Certifying the spin gap of a star with 5 arms in the Hubbard model

The six sites have one orbital each, and the five bonds are 1–2, 1–3, 1–4, 1–5 and 1–6. The Hamiltonian is H = −t Σ hᵢⱼ + U Σ nᵢ↑nᵢ↓, where hᵢⱼ = Σσ (c†ᵢσ cⱼσ + h.c.) hops along a bond. Here t = 1 and U = 2, so energies are in units of t.

For five electrons in this finite lattice model, E(S) is the lowest energy with total spin S. Which spin lies lowest, and by how much?

Bounds are rounded outwards (lower ones down, upper ones up). Gaps and percentages come from the rounded numbers.

The one-electron levels are ±2.236 and 0 (four times), so five free electrons leave an open shell, with three in the four orbitals at 0.

S | multiplets | free electrons | E(S) ≤ (numerical eigenvector)
1/2 | 210 | −4.47 | −3.596
3/2 | 84 | −4.47 | −3.517
5/2 | 6 | −2.24 | −2.236

The trial states suggest Δ = E(3/2) − E(1/2) ≈ 0.079, but a positive lower bound on Δ needs a lower bound on E(3/2) above −3.596. We minimize ⟨H⟩ over moments for which ⟨A†B⟩ is a positive semidefinite matrix, and verify the dual solution in interval arithmetic. The sector enters as ⟨A†Z⟩ = 0 for Z = Σnᵢ − 5 and the total Sᶻ − S and S⁺, which annihilate a multiplet's top state. Operators that lead to an impossible sector are set to annihilate the state. Moments are averaged over the 120 permutations of the sites that preserve H. Rung 0 draws A and B from 1, cᵢσ, nᵢ, nᵢ↑nᵢ↓, cᵢ↑cᵢ↓ and the spins Sᵢ, and each later rung adds a family, all together with adjoints, spin-rotated images and i ↔ j.

rung | added | moments | seconds | E(1/2) ≥ | E(3/2) ≥ | Δ ≥ | Δ ≤
0 | – | 29 and 29 | 0.1 | −4.473 | −4.473 | −0.877 | 0.956
1 | nᵢ↓cᵢ↑ on the 6 sites | 39 and 39 | 0.1 | −3.836 | −3.562 | 0.034 | 0.319
2 | Sᶻᵢcⱼ↑ + S⁻ᵢcⱼ↓ on the 5 bonds | 54 and 54 | 0.2 | −3.649 | −3.534 | 0.062 | 0.132
3 | Sᶻᵢcₖ↑ + S⁻ᵢcₖ↓ on the 10 pairs i, k two bonds apart | 76 and 76 | 0.3 | −3.618 | −3.530 | 0.066 | 0.101
4 | nᵢcⱼ↑ on the 5 bonds | 93 and 93 | 0.4 | −3.610 | −3.523 | 0.073 | 0.093
5 | c†ⱼ↓cᵢ↑cᵢ↓ on the 5 bonds | 109 and 109 | 0.6 | −3.601 | −3.518 | 0.078 | 0.084
6 | c†ᵢσ cⱼσ′ and cᵢσ cⱼσ′ on the 5 bonds | 111 and 111 | 0.7 | −3.599 | −3.518 | 0.078 | 0.082
7 | the spin-½ parts of c†cc, one factor per site, on the 10 connected triples | 145 and 145 | 2.3 | −3.598 | −3.518 | 0.078 | 0.081

Rung 1 is the first to prove Δ > 0, and the last bracket is 3.8% as wide as the expected gap. For the other spins, a certified diagonalization gives E(5/2) ≥ −2.237. So the ground state is a doublet, and these bounds put every other spin at least 0.078 higher. Here the sectors are small enough for verified Cholesky factorizations of H − E. With the numerical eigenvectors they give −3.5966 ≤ E(1/2) ≤ −3.5965 and −3.5175 ≤ E(3/2) ≤ −3.5174, so 0.0790 ≤ Δ ≤ 0.0792. The differences of each rung's two lower bounds, 0.274, 0.115, 0.088, 0.087, 0.083, 0.081 and 0.080 from rung 1 on, are only estimates. At rung 7, a rotation-invariant mixture with only ⟨S²⟩ ≥ 15/4 has 69 moments and gives E(3/2) ≥ −3.522, a loss of 0.004. Keeping Sᶻ = 3/2 but dropping the condition on S⁺ gives −3.518, with no loss at these digits.

Some uncertified moments at rung 7, beside the symmetry-averaged trial states', are:

moment | S = 1/2, optimum | S = 1/2, trial | S = 3/2, optimum | S = 3/2, trial
⟨Sᶻ₁⟩ | −0.010 | −0.011 | −0.038 | −0.038
⟨Sᶻ₂⟩ | 0.102 | 0.102 | 0.308 | 0.308
⟨h₁₂⟩ | 0.841 | 0.841 | 0.845 | 0.845
electrons per orbital at −2.236 | 1.894 | 1.894 | 1.910 | 1.910
electrons per orbital at 0.000 | 0.773 | 0.773 | 0.767 | 0.767
electrons per orbital at 2.236 | 0.013 | 0.013 | 0.021 | 0.021

For other values of U the first rungs give these lower bounds on Δ.

U | E(1/2) ≤ | E(3/2) ≤ | difference | rung 1 | rung 2 | rung 3 | rung 4 | rung 5 | rung 6 | rung 7
−8 | −18.768 | −11.197 | 7.571 | 7.344 | 7.506 | 7.528 | 7.555 | 7.566 | 7.569 | 7.570
−2 | −7.596 | −5.867 | 1.729 | 1.698 | 1.717 | 1.717 | 1.725 | 1.727 | 1.728 | 1.728
1 | −3.960 | −3.932 | 0.028 | 0.016 | 0.023 | 0.024 | 0.026 | 0.027 | 0.027 | 0.027
4 | −3.152 | −3.011 | 0.141 | −0.001 | 0.096 | 0.116 | 0.126 | 0.137 | 0.139 | 0.140
8 | −2.768 | −2.630 | 0.138 | −0.190 | 0.075 | 0.108 | 0.120 | 0.133 | 0.136 | 0.137
16 | −2.520 | −2.429 | 0.091 | −0.364 | 0.028 | 0.051 | 0.076 | 0.087 | 0.088 | 0.090